The magnetization curve of the spin-3/2 XXZ chain with single-ion anisotropy

Each site n ∈ ℤ has a spin Sₙ of length 3/2 (ħ = 1), and

H = H₀ − h Sᶻ_total, with H₀ = Σₙ [SˣₙSˣₙ₊₁ + SʸₙSʸₙ₊₁ + 2 SᶻₙSᶻₙ₊₁ + (Sᶻₙ)²].

Bound M, the ground state's Sᶻ per site, for h ≥ 0.

Bounds on energies, M and h are rounded outwards (lower ones down, upper ones up). Widths come from the printed bounds.

Let e(h) be the ground-state energy per site. At h = 2, the translates of

K = 0.5 (Sˣ₁Sˣ₂ + Sʸ₁Sʸ₂) + 0.5 (Sˣ₂Sˣ₃ + Sʸ₂Sʸ₃) + Sᶻ₁Sᶻ₂ + Sᶻ₂Sᶻ₃ + 0.25 (Sᶻ₁)² + 0.5 (Sᶻ₂)² + 0.25 (Sᶻ₃)² − 0.45 Sᶻ₁ − 1.1 Sᶻ₂ − 0.45 Sᶻ₃

add up to H. The lowest sectors of K begin at −2.9923 for total Sᶻ = −3/2 (10 states), −2.985 for −½ (12), −2.954 for ½ (12) and −2.955 for 3/2 (10). So e(2) ≥ −2.993.

Below, L ≤ e comes in the same way from clusters of up to six spins, with optimized weights. These are separate certificates, which are not printed, and L(2) = −2.771 improves on the bound from K. A matrix-product state with ⟨H₀⟩ ≤ ε and magnetization m (both rounded safely) gives e ≤ U = ε − hm, rounded up. Reversing all spins shows that M ≥ 0 for h > 0. A ground state at h is a trial state at h′, so (h′ − h)M ≤ U(h) − L(h′), and the best h′ on each side gives the last column. A cluster certificate proves M = 1.5 for h > 11.001.

h | ε | m | U | L | proved M
0 | −2.6732 | 0 | −2.6732 | −2.704 | within ±0.042
1 | −2.6732 | 0 | −2.6732 | −2.715 | 0 to 0.098
2 | −2.3483 | 0.1664 | −2.6811 | −2.771 | 0 to 0.33
3 | −1.9565 | 0.3257 | −2.9336 | −3.005 | 0.16 to 0.46
4 | −1.4877 | 0.4598 | −3.3269 | −3.39 | 0.32 to 0.59
5 | −0.9122 | 0.5876 | −3.8502 | −3.909 | 0.46 to 0.71
6 | −0.2037 | 0.7164 | −4.5021 | −4.556 | 0.59 to 0.84
7 | 0.647 | 0.8473 | −5.2841 | −5.337 | 0.72 to 0.97
8 | 1.653 | 0.9814 | −6.1982 | −6.246 | 0.86 to 1.09
9 | 2.7611 | 1.1118 | −7.2451 | −7.282 | 0.99 to 1.21
10 | 3.9864 | 1.2407 | −8.4206 | −8.447 | 1.13 to 1.33
11 | 6.75001 | 1.5 | −9.74999 | −9.75001 | 1.30 to 1.5
12 | 6.75 | 1.5 | −11.25 | −11.25 | 1.5

The trial energy −2.6732 exceeds L(2) by at most 0.0978, so M ≤ 0.0978/(2 − h) below 2. For 0 < h ≤ 0.75, this keeps M within 0 to 0.079. The trial state at h = 0 has, averaged over n, ⟨SˣₙSˣₙ₊₁ + SʸₙSʸₙ₊₁⟩ = −0.988, ⟨SᶻₙSᶻₙ₊₁⟩ = −1.781 and ⟨(Sᶻₙ)²⟩ = 1.877.

At h = 1, the rows 0 and 2 give (−2.704 + 2.6732)/1 ≤ M ≤ (−2.6732 + 2.771)/1. That interval depends on the cluster as follows. The row S₁S₂S₃ beats the −2.993 of K on the same cluster, because K has simple weights in place of the optimal ones.

cluster | L(0) | L(2) | M(1) | width, as a part of saturation | time
S₁S₂ | −3.75001 | −3.75001 | 0 to 1.08 | 72% | 0.05 s
S₁S₂S₃ | −2.809 | −2.969 | 0 to 0.30 | 20% | 0.07 s
S₁…S₄ | −2.807 | −2.884 | 0 to 0.22 | 15% | 0.8 s
S₁…S₅ | −2.706 | −2.813 | 0 to 0.14 | 9.3% | 0.9 s
up to 6 spins | −2.704 | −2.771 | 0 to 0.098 | 6.5% | 9 s

The rounded table can't prove an exactly flat plateau, but it limits how wide one can be. A state of magnetization M has ⟨H₀⟩ ≥ L + hM for every row of the first table. To be a ground state it must lie at or below every trial energy, which is possible only between the fields listed here for chosen values of M.

M | ⟨H₀⟩ ≥ | lowest h | highest h
0 | −2.704 | 0 | (−2.3483 + 2.704)/0.1664 ≤ 2.14
1/2 | −1.39 | (−1.39 + 1.9565)/(0.5 − 0.3257) ≥ 3.25 | (−0.9122 + 1.39)/(0.5876 − 0.5) ≤ 5.46
1 | 1.754 | (1.754 − 0.647)/(1 − 0.8473) ≥ 7.24 | (2.7611 − 1.754)/(1.1118 − 1) ≤ 9.01